Partition function of an Ising antiferromagnet on the Grötzsch graph

Spins σ = ±1 on sites a to k have H = −ΣJσσ′ over 20 bonds.
J = −1: ad, ai, bc, bf, bh, ce, cg, cj, de, df, dj, eh, fk, gk, ik
J = −2: ab, ag, ei, hk, jk
Bound ln Z at kT = 3.

Bounds are rounded outwards (lower ones down, upper ones up), and the gaps between them come from the printed numbers.

As a trial state, keep only the tree ab, ag, bf, cg, df, eh, ei, fk, hk, jk. Correlations multiply along it, with t₁ = tanh(1/3) = 0.3215 and t₂ = tanh(2/3) = 0.5828, so the other bonds' J⟨σσ⟩ are: ad via bf, t₁²t₂; ai via bfkhe, −t₁³t₂³; bc via ag, t₁t₂²; bh via fk, t₁²t₂; ce via gabfkh, t₁⁴t₂³; cj via gabfk, −t₁³t₂³; de via fkh, −t₁³t₂; dj via fk, t₁²t₂; gk via abf, −t₁²t₂²; ik via eh, t₁t₂². Gibbs–Bogoliubov adds (3t₁²t₂ + 2t₁t₂² − t₁³t₂ − t₁²t₂² − 2t₁³t₂³ + t₁⁴t₂³)/T to 11 ln 2 + 5 ln cosh(2/3) + 5 ln cosh(1/3), so ln Z ≥ 9.046. Retuning the tree's correlations gives 9.074, with df moving most, to −0.43.

If a random tree contains each bond with probability ρ, then H is the mean of tree models with couplings J/ρ, and convexity bounds ln Z from above. With the two trees
ag, ai, bf, bh, ce, cj, dj, eh, ei, fk
ab, ad, bc, cg, de, df, gk, hk, ik, jk
equally likely, ln Z ≤ 11 ln 2 + (5/2) ln cosh(4/3) + (15/2) ln cosh(2/3) ≤ 10.950. Weighting all spanning trees by Π|J| makes ρ = |J| times the effective resistance: it runs from about 0.42 on ik to about 0.67 on ei. The unrounded values give 10.807.

Any n sites can hold Σρ ≤ n − 1, and within that limit the best ρ evens out |J|/ρ. The densest part is the whole graph, with Σ|J| = 25 for ten tree bonds. So ln Z ≤ 11 ln 2 + 10 ln cosh(5/6) ≤ 10.757, whatever the signs.

Splitting Z by the relative signs of some spins merges them into one, which feels the sum of their fields. Each line bounds one branch's ln Z with its own best ρ, after any constant ΣJσσ′/T among the merged spins.
b = g: field −4a − 2c − f − h − k; 10 ln 2 + ln cosh(4/3) + 8 ln cosh(7/8) ≤ 10.3755
b = −g: field −f − h + k; 10 ln 2 + 7 ln cosh(5/7) + 2 ln cosh(2/3) ≤ 8.9983
b = g = k: field −4a − 2c − 2f − 3h − i − 2j; −1/3 + 9 ln 2 + ln cosh(4/3) + ln cosh(1) + 6 ln cosh(17/18) ≤ 9.399
b = g = −k: field −4a − 2c + h + i + 2j; 1/3 + 9 ln 2 + ln cosh(4/3) + 5 ln cosh(13/15) + ln cosh(2/3) + ln cosh(1/3) ≤ 9.223
b = −g = k: field −2f − 3h − i − 2j; 1/3 + 9 ln 2 + ln cosh(1) + 5 ln cosh(11/15) + 2 ln cosh(2/3) ≤ 8.660
b = −g = −k: field h + i + 2j; −1/3 + 9 ln 2 + 2 ln cosh(2/3) + 5 ln cosh(3/5) + ln cosh(1/3) ≤ 7.226
b = g = k = a: field −2c − d − 2f − 3h − 2i − 2j; −5/3 + 8 ln 2 + ln cosh(1) + 6 ln cosh(17/18) ≤ 6.6652
b = g = k = −a: field −2c + d − 2f − 3h − 2j; 1 + 8 ln 2 + ln cosh(1) + 5 ln cosh(13/15) + ln cosh(2/3) ≤ 8.8676
b = g = −k = a: field −2c − d + h + 2j; −1 + 8 ln 2 + 2 ln cosh(5/6) + 4 ln cosh(2/3) + ln cosh(1/3) ≤ 6.0561
b = g = −k = −a: field −2c + d + h + 2i + 2j; 5/3 + 8 ln 2 + 5 ln cosh(13/15) + ln cosh(2/3) + ln cosh(1/3) ≤ 9.1551
b = −g = k = a: field −d − 2f − 3h − 2i − 2j; 1/3 + 8 ln 2 + ln cosh(1) + 5 ln cosh(13/15) + ln cosh(2/3) ≤ 8.2010
b = −g = k = −a: field d − 2f − 3h − 2j; 1/3 + 8 ln 2 + ln cosh(1) + 3 ln cosh(7/9) + 3 ln cosh(2/3) ≤ 7.7632
b = −g = −k = a: field −d + h + 2j; −1/3 + 8 ln 2 + 3 ln cosh(2/3) + 3 ln cosh(5/9) + ln cosh(1/3) ≤ 6.3298
b = −g = −k = −a: field d + h + 2i + 2j; −1/3 + 8 ln 2 + 4 ln cosh(3/4) + 2 ln cosh(2/3) + ln cosh(1/3) ≤ 6.7145
The table sums Z over these branches and those of further splits, giving each its own retuned tree for the lower bound. The spins are picked greedily for the upper bound, in an untimed search. Gaps are relative to ln Z − 11 ln 2, which by enumeration is 1.866.
spins merged | ln Z ≥ | ln Z ≤ | gap | time
bg | 9.183 | 10.601 | 76% | 0.1 s
bgk | 9.306 | 10.287 | 53% | 0.2 s
bgka | 9.357 | 10.133 | 42% | 0.3 s
bgkaj | 9.409 | 9.795 | 21% | 0.4 s
bgkaje | 9.477 | 9.544 | 3.6% | 0.4 s
bgkajed | 9.491 | 9.492 | 0.054% | 0.1 s

Of ten rings of 4 bonds, none is frustrated; of 31 rings of 5 bonds, all are frustrated. Enumeration gives the levels −17 (×4), −15 (×10), −13 (×42), −11 (×60), … and ln Z = 9.491. Bethe's choice ρ = 1 gives 9.480, which the bounds already show to be too low. At other temperatures, without branching, ln Z is bounded as follows.
T | tree ≥ | exact | reweighted ≤
12 | 7.71 | 7.75 | 7.85
6 | 7.97 | 8.11 | 8.47
3/2 | 13.20 | 13.75 | 17.72
3/4 | 24.07 | 24.26 | 34.04